Temple's inequality by Wick ordering in two dimensions

(a) A particle in two dimensions has H = −∇² + V with V = 2x⁴ + x²y²/2 + 2y⁴ + x² − xy/5 + 4y² (ħ²/2m = 1). E₀ is its lowest energy. Enclose E₀ from the mean and variance of H in a Gaussian.
(b) As in (a), with V = 2x⁴ + x²y²/2 + 2y⁴ + 4x² − xy/5 + 4y².

Bounds are rounded outwards (lower ones down, upper ones up), and energy variances are rounded up. Gaps and percentages come from the rounded numbers as printed.

(a) The ground state is unchanged by every reversal of coordinates that keeps V; let E₁ be the next such level. With V₀ = 4x² + 4y²,
  V − V₀ = 2(x² − y²/8 − 3/4)² + (63/32)(y² − 2/21)² + (xy − 1/10)² − 807/700
V₀'s first such excited state is the one that grows as x² times its Gaussian, at 2 + 2 + 4 + 4 = 12, so E₁ ≥ 12 − 807/700 > 54/5 = ρ. If E₁ ≥ ρ, then (H − E₀)(H − ρ) ≥ 0, so a state of mean energy η < ρ and variance σ² gives Temple's bounds η − σ²/(ρ − η) ≤ E₀ ≤ η.

If a Gaussian φ² gives x the variance α, the Wick powers :x²: = x² − α, :x³: = x³ − 3αx and :x⁴: = x⁴ − 6αx² + 3α² are orthogonal, with ⟨(:xⁿ:)²⟩ = n!αⁿ. Mixed powers are their products. In them, the constant term of Hφ/φ is η and the rest gives σ².

Take φ = e^(−x² − 3y²/2), with variances (1/4, 1/6). Then
  Hφ/φ = 2x⁴ + x²y²/2 + 2y⁴ − 3x² − xy/5 − 5y² + 5
    = 2:x⁴: + (1/2):x²y²: + 2:y⁴: + (1/12):x²: − (1/5):xy: − (23/8):y²: + 191/48
  σ² = 2²(3/32) + (1/2)²(1/144) + 2²(1/54) + (1/12)²(1/8) + (1/5)²(1/24) + (23/8)²(1/18) ≤ 0.913
with 50% of that from :y²:. So η = 191/48 and E₀ ≥ 191/48 − 0.913/(54/5 − 191/48) > 3.845.

Take φ = e^(−x² − 5y²/4), with variances (1/4, 1/5). Then
  Hφ/φ = 2x⁴ + x²y²/2 + 2y⁴ − 3x² − xy/5 − 9y²/4 + 9/2
    = 2:x⁴: + (1/2):x²y²: + 2:y⁴: + (1/10):x²: − (1/5):xy: + (11/40):y²: + 197/50
  σ² = 2²(3/32) + (1/2)²(1/100) + 2²(24/625) + (1/10)²(1/8) + (1/5)²(1/20) + (11/40)²(2/25) ≤ 0.541
with 69% of that from :x⁴:. So η = 197/50 and E₀ ≥ 197/50 − 0.541/(54/5 − 197/50) > 3.861.

So 3.861 ≤ E₀ ≤ 3.940, a gap of 2.0% of the zero-point energy. Numerically (uncertified) E₀ ≈ 3.9165. On the same scale the lower bounds 3.845 and 3.861 miss it by 1.8% and 1.4%, and the upper bounds 3.980 and 3.940 by 1.6% and 0.60%.

(b) With V₀ = 25x²/4 + 25y²/4,
  V − V₀ = 2(x² − y²/8 − 9/16)² + (63/32)(y² − 9/14)² + (xy − 1/10)² − 2039/1400
V₀'s first such excited state is the one that grows as x² times its Gaussian, at 5/2 + 5/2 + 5 + 5 = 15, so E₁ ≥ 15 − 2039/1400 > 27/2 = ρ.

Take φ = e^(−3x²/2 − 3y²/2), with variances (1/6, 1/6). Then
  Hφ/φ = 2x⁴ + x²y²/2 + 2y⁴ − 5x² − xy/5 − 5y² + 6
    = 2:x⁴: + (1/2):x²y²: + 2:y⁴: − (35/12):x²: − (1/5):xy: − (35/12):y²: + 337/72
  σ² = 2²(1/54) + (1/2)²(1/324) + 2²(1/54) + (35/12)²(1/18) + (1/5)²(1/36) + (35/12)²(1/18) ≤ 1.1
with 43% of that from :x²:. So η = 337/72 and E₀ ≥ 337/72 − 1.1/(27/2 − 337/72) > 4.555.

Take φ = e^(−5x²/4 − 5y²/4), with variances (1/5, 1/5). Then
  Hφ/φ = 2x⁴ + x²y²/2 + 2y⁴ − 9x²/4 − xy/5 − 9y²/4 + 5
    = 2:x⁴: + (1/2):x²y²: + 2:y⁴: + (1/4):x²: − (1/5):xy: + (1/4):y²: + 23/5
  σ² = 2²(24/625) + (1/2)²(4/625) + 2²(24/625) + (1/4)²(2/25) + (1/5)²(1/25) + (1/4)²(2/25) ≤ 0.321
with 48% of that from :x⁴:. So η = 23/5 and E₀ ≥ 23/5 − 0.321/(27/2 − 23/5) = 40619/8900 > 4.563.

So 4.563 ≤ E₀ ≤ 4.600, a gap of 0.81% of the zero-point energy. Numerically (uncertified) E₀ ≈ 4.5872. On the same scale the lower bounds 4.555 and 4.563 miss it by 0.70% and 0.53%, and the upper bounds 4.681 and 4.600 by 2.0% and 0.28%.